Eu²⁶⁺ with a weaker or stronger exclusion principle

Eu²⁶⁺ (rubidium-like europium) has 37 electrons and a fixed nucleus, with H = Σᵢ(−½∇ᵢ² − 63/rᵢ) + W (continuum, nonrelativistic, atomic units), where W sums 1/rᵢⱼ over 666 pairs. Suppose that the electrons were fermions with g spin states: g = 2 is the real case, and g = 37 has the same lowest energy as bosons. Bound the lowest energy E(g) for g = 1, 2, 3, 5, 6 and 37.

Bounds on energies and on their ratios are rounded outwards (lower ones down, upper ones up). Gaps and percentages come from the printed numbers.

Without W, shell n holds gn² particles at −1984.5/n²:

g | shell populations | Σ 1/(2n²) | E(g) ≥
1 | 1, 4, 9, 16, 7 | 107/50 | −8494
2 | 2, 8, 18, 9 | 105/32 | −13024
3 | 3, 12, 22 | 38/9 | −16758
5 | 5, 20, 12 | 17/3 | −22491
6 | 6, 24, 7 | 115/18 | −25358
37 | 37 | 37/2 | −73427

Smearing the 37 electrons to Gaussians of width s lowers their repulsion, and their difference from a screening charge (charges q shaped like exp(−r²/a²)) has a positive Coulomb energy. Dropping that square gives Onsager's inequality W ≥ Σᵢu(rᵢ) − D, with u(r) = maxₛ[Σq erf(r/√(a² + s²))/r − 1/(√(2π)s)] and D = ΣΣqq′/√(π(a² + a′²)). That leaves independent electrons, whose lowest levels we add up. This holds for every g, with g(2l + 1) places in each level of −½∇² − 63/r + u.

For g = 1, (q, a) = (1.9, 0.039), (6.2, 0.11), (16.7, 0.3), (12.1, 0.67) gives D ≤ 1706.20 and, per electron, the lower bounds 1s −1814.71, 2s −356.19, 2p³ −349.84, 3s −115.72, 3p³ −112.14, 3d⁵ −105.05, 4s −48.55, 4p³ −46.65, 4d⁵ −42.98, 4f⁷ −37.83, 5s −25.44, 5p³ −24.48, 5d³ −22.68, so E(1) ≥ −5032.94 − 1706.20 ≥ −6740. Hartree–Fock for 1s 2s 2p³ 3s 3p³ 3d⁵ 4s 4p³ 4d⁵ 4f⁷ 5s 5p³ 5d³ gives E(1) ≤ −6651.

For g = 2, (q, a) = (1.7, 0.023), (5.8, 0.066), (16.9, 0.18), (12.6, 0.45) gives D ≤ 2672.68 (the unrounded sum of self-energies near 50.1, 203, 633, 141 and cross terms near 159, 179, 53.6, 577, 181, 496) and, per electron, the lower bounds 1s² −1725.58, 2s² −304.68, 2p⁶ −292.53, 3s² −92.24, 3p⁶ −86.72, 3d¹⁰ −76.29, 4s² −39.81, 4p⁶ −37.49, 4d −33.31, so E(2) ≥ −7621.27 − 2672.68 ≥ −10294. Hartree–Fock for [Kr] 4d gives E(2) ≤ −10107.

For g = 3, (q, a) = (2.3, 0.02), (8.9, 0.067), (14.2, 0.18), (11.6, 0.29) gives D ≤ 3525.00 and, per electron, the lower bounds 1s³ −1658.02, 2s³ −271.03, 2p⁹ −254.55, 3s³ −78.89, 3p⁹ −72.46, 3d¹⁰ −60.80, so E(3) ≥ −9574.91 − 3525.00 ≥ −13100. Hartree–Fock for 1s³ 2s³ 2p⁹ 3s³ 3p⁹ 3d¹⁰ gives E(3) ≤ −12825.

For g = 5, (q, a) = (2.6, 0.016), (3.7, 0.038), (16.3, 0.086), (14.3, 0.26) gives D ≤ 4740.98 and, per electron, the lower bounds 1s⁵ −1554.40, 2s⁵ −234.33, 2p¹⁵ −210.85, 3s⁵ −71.68, 3p⁷ −64.49, so E(5) ≥ −12916.23 − 4740.98 ≥ −17658. Hartree–Fock for 1s⁵ 2s⁵ 2p¹⁵ 3s⁵ 3p⁷ gives E(5) ≤ −17236.

For g = 6, (q, a) = (2.8, 0.015), (3.9, 0.034), (20.2, 0.088), (9.9, 0.25) gives D ≤ 5530.96 and, per electron, the lower bounds 1s⁶ −1504.80, 2s⁶ −214.68, 2p¹⁸ −188.61, 3s⁶ −67.37, 3p −59.99, so E(6) ≥ −14176.07 − 5530.96 ≥ −19708. Hartree–Fock for 1s⁶ 2s⁶ 2p¹⁸ 3s⁶ 3p gives E(6) ≤ −19204.

For g = 37, (q, a) = (4.7, 0.01), (20, 0.022), (12.1, 0.043) gives D ≤ 20989.23 (the unrounded sum of self-energies near 881, 7253, 1358 and cross terms near 4389, 1454, 5653) and, per electron, the lower bounds 1s³⁷ −838.70, so E(37) ≥ −31031.90 − 20989.23 ≥ −52022. Hartree–Fock for 1s³⁷ gives E(37) ≤ −49883. By hand, 37 copies of exp(−ζr) with ζ = 63 − 5 × 36/16 = 51.75 give −37ζ²/2 ≤ −49544.

Each gap, split by evaluating the steps in the determinant, against its exchange and self-interaction energy X (uncertified):

g | gap | gap/upper bound's size | smearing loss | dropped square | the rest | X | gap/X
1 | 89 | 1.3% | 33 | 55 | 1 | 159 | 0.56
2 | 187 | 1.9% | 82 | 103 | 2 | 199 | 0.94
3 | 275 | 2.1% | 124 | 148 | 3 | 233 | 1.2
5 | 422 | 2.4% | 189 | 228 | 5 | 270 | 1.6
6 | 504 | 2.6% | 224 | 274 | 6 | 292 | 1.7
37 | 2139 | 4.3% | 861 | 1257 | 21 | 579 | 3.7

Thomas–Fermi theory would make E proportional to g^(2/3), which ratios of the bounds can test.

g | (g/2)^(2/3) | E(g)/E(2), certified | that scaling is
1 | 0.630 | 0.646 to 0.667 | too small
3 | 1.310 | 1.245 to 1.297 | too large
5 | 1.842 | 1.674 to 1.748 | too large
6 | 2.080 | 1.865 to 1.950 | too large
37 | 6.995 | 4.845 to 5.148 | too large

So the exclusion principle costs Eu²⁶⁺ between 39589 and 41915 hartree.